Magnetization steps of spins 1 on a 20-site fragment of the simple cubic lattice

All 20 sites have spin s = 1. H = Σ J Sᵢ·Sⱼ over 32 bonds:
J = 1 on 1–2, 1–6, 2–7, 3–4, 3–7, 3–11, 4–8, 4–12, 5–6, 5–9, 5–13, 6–7, 6–10, 6–14, 7–8, 7–15, 8–16, 9–10, 9–17, 10–18, 11–12, 11–15, 12–16, 13–14, 13–17, 14–15, 14–18, 14–19, 15–16, 15–20, 17–18, 19–20
Bound the lowest energy E(S) of each total spin. With M the total Sᶻ, which M are provably the ground state's in H − hM?

Bounds on E(S) are rounded outwards (lower ones down, upper ones up), and the largest ε is rounded up. Gaps, steps and percentages come from the printed numbers.

The polarized state has E(20) = 32×1 = 32. A magnon Σ uᵢS⁻ᵢ lowers this by ε if εuᵢ = Σⱼ J sⱼ(uᵢ − uⱼ). Here Σⱼ J sⱼ is 2 on {1,2,19,20}, 3 on {3,4,5,8…13,16,17,18} and 5 on {6,7,14,15}, which leads to ε(ε − 2)²(ε − 4)²(ε³ − 8ε² + 18ε − 10)(ε⁴ − 12ε³ + 46ε² − 62ε + 16)(ε⁴ − 14ε³ + 64ε² − 106ε + 48)(ε⁴ − 18ε³ + 112ε² − 286ε + 256) = 0. The largest ε is the top root of ε⁴ − 18ε³ + 112ε² − 286ε + 256, just under 7.8154. With each spin split into 2s spins 1/2, magnons are bosons whose hard cores and SᶻSᶻ repulsion (J > 0) only raise the energy, so E(20 − k) ≥ 32 − 7.8154k, and ε is the saturation field.

For S = 18, split H − (22/3)M into solvable pieces and their symmetry images, whose minima add up to a lower bound. S(A) sums the spins on the sites A, and a ⊗ b → c gives the sizes of two spins and of their sum. M′ is a piece's own M:
  S₁·S₂ − 2M′ is least at 1 ⊗ 1 → 1: −1 − 2×1 = −3; likewise S₁₉·S₂₀
  (1/9) S₃·S₄ − (2/9)M′ is least at 1 ⊗ 1 → 1: (1/9)×(−1) − (2/9)×1 = −1/3; likewise S₄·S₈, S₅·S₉, S₉·S₁₀, S₁₁·S₁₂, S₁₂·S₁₆, S₁₃·S₁₇ and S₁₇·S₁₈
  −(5/9) S₄·S₁₂ is least at 1 ⊗ 1 → 2: (5/9)×(−1) = −5/9; likewise S₉·S₁₇
  (1/9) S₃·S(4,11) − (1/3)M′ is least at 1 ⊗ 2 → 2: (1/9)×(−1) − (1/3)×2 = −7/9 [8 images]
  (1/3) S₆·S(1,5) − M′ is least at 1 ⊗ 2 → 2: (1/3)×(−1) − 1×2 = −7/3 [8 images]
  (1/3) S₆·S(5,10) − M′ is least at 1 ⊗ 2 → 2: (1/3)×(−1) − 1×2 = −7/3; likewise S₇·S(3,8), S₁₄·S(13,18) and S₁₅·S(11,16)
  (1/3) S₆·S(1,5,10) − (4/3)M′ is least at 1 ⊗ 3 → 3: (1/3)×(−1) − (4/3)×3 = −13/3; likewise S₇·S(2,3,8), S₁₄·S(13,18,19) and S₁₅·S(11,16,20)
  (7/9) S(3,12)·S(4,11) − (28/9)M′ is least at 2 ⊗ 2 → 3: (7/9)×0 − (28/9)×3 = −28/3; likewise S(4,16)·S(8,12), S(5,17)·S(9,13) and S(9,18)·S(10,17)
  S(6,15)·S(7,14) − 3M′ is least at 2 ⊗ 2 → 2: −3 − 3×2 = −9
Bonds in several pieces get their full J: 3×1/3 = 1 on 1–6, 3–7; 7/9 + 2×1/9 = 1 on 3–4, 3–11; 2×7/9 − 5/9 = 1 on 4–12 (and bonds equivalent by symmetry). The pieces' fields total 2 + 4/3 + 2×1 = 16/3 on 1, 2, 19, 20; 28/9 + 4/3 + 2×1 + 2×1/3 + 2/9 = 22/3 on 3, 5, 8, 10, 11, 13, 16, 18; 2×28/9 + 2×1/3 + 2×2/9 = 22/3 on 4, 9, 12, 17; 3 + 4/3 + 3×1 = 22/3 on 6, 7, 14, 15. The field missing on single spins costs at most 4×2×1 = 8. The sum is −2×3 − 8×1/3 − 2×5/9 − 8×7/9 − 8×7/3 − 4×7/3 − 4×13/3 − 4×28/3 − 9 − 8 = −347/3, so at M = S, E(S) ≥ −347/3 + (22/3)S.

A moment bound minimizes ⟨H⟩ requiring only ⟨O†O⟩ ≥ 0 for spin polynomials O of a given degree, and that S² acts as S(S+1) in the moments used. From degree 2 it also uses two facts about a sector's lowest state: ⟨[H, Sᵢ·Sⱼ×Sₖ]⟩ = 0, and ⟨[O, [H, O]]⟩ ≥ 0 for O = Σ c Sᵢ·Sⱼ. At S = 18 the sizes are 38 (<0.1 s) and 2359 (13 s) moments. Certified bounds on E(S), with the pieces retuned for each S:
S | multiplets | magnons ≥ | pieces ≥ | degree 1 ≥ | degree 2 ≥ | trial ≤
19 | 19 | 24.184 | 24.000 | −8.443 | 24.006 | 24.185
18 | 190 | 16.369 | 16.333 | −14.363 | 16.800 | 17.133
17 | 1310 | 8.553 | 9.000 | −19.893 | 10.262 | 10.746
16 | 6935 | 0.738 | 2.000 | −25.047 | 4.278 | 4.876
15 | 29,849 | −7.077 | −4.250 | −29.836 | −1.226 | −0.560
14 | 108,186 | −14.893 | −10.000 | −34.272 | −6.289 | −5.587
13 | 338,010 | −22.708 | −15.250 | −38.366 | −10.933 | −10.211
12 | 925,395 | −30.524 | −20.000 | −42.129 | −15.177 | −14.447
11 | 2,246,465 | −38.339 | −24.000 | −45.570 | −19.038 | −18.305
10 | 4,877,300 | −46.154 | −28.000 | −48.699 | −22.531 | −21.804
9 | 9,528,500 | −53.970 | −31.308 | −51.522 | −25.675 | −24.958
8 | 1.7×10⁷ | −61.785 | −34.308 | −54.046 | −28.484 | −27.787
7 | 2.7×10⁷ | −69.601 | −36.875 | −56.278 | −30.969 | −30.303
6 | 3.9×10⁷ | −77.416 | −39.000 | −58.221 | −33.140 | −32.516
5 | 5.1×10⁷ | −85.231 | −40.500 | −59.880 | −35.002 | −34.430
4 | 5.9×10⁷ | −93.047 | −41.778 | −61.257 | −36.555 | −36.046
3 | 6.1×10⁷ | −100.862 | −42.000 | −62.357 | −37.798 | −37.362
2 | 5.4×10⁷ | −108.678 | −42.000 | −63.179 | −38.725 | −38.370
1 | 3.7×10⁷ | −116.493 | −42.000 | −63.727 | −39.335 | −39.058
0 | 1.3×10⁷ | −124.308 | −42.000 | −64.001 | −39.629 | −39.408

Relative to the spectrum's width, about 32 + 39.408 = 71.408, the worst gaps to the trial energies are 119% for magnons (at S = 0), 9.2% for pieces (at S = 7), 46% for degree 1 (at S = 19) and 1.0% for degree 2 (at S = 11).

M = S is lowest wherever its trial energy − hS is below the lower bound − hS′ of every other spin S′. That proves these steps below saturation:
  M = 0 between h = 0 and −39.335 + 39.408 = 0.073
  M = 18 between h = 17.133 − 10.262 = 6.871 and 24.184 − 17.133 = 7.051
  M = 19 between h = 24.185 − 16.8 = 7.385 and 32 − 24.185 = 7.815
The widest of these, at 19/20 of the full M, spans 5.5% of the saturation field. The table leaves M = 1, 2, 3, 4, 5, 6, 7, 8, 9, 10, 11, 12, 13, 14, 15, 16 and 17 undecided. The graph is bipartite, so Lieb–Mattis gives S = 0 at h = 0 without any numerics.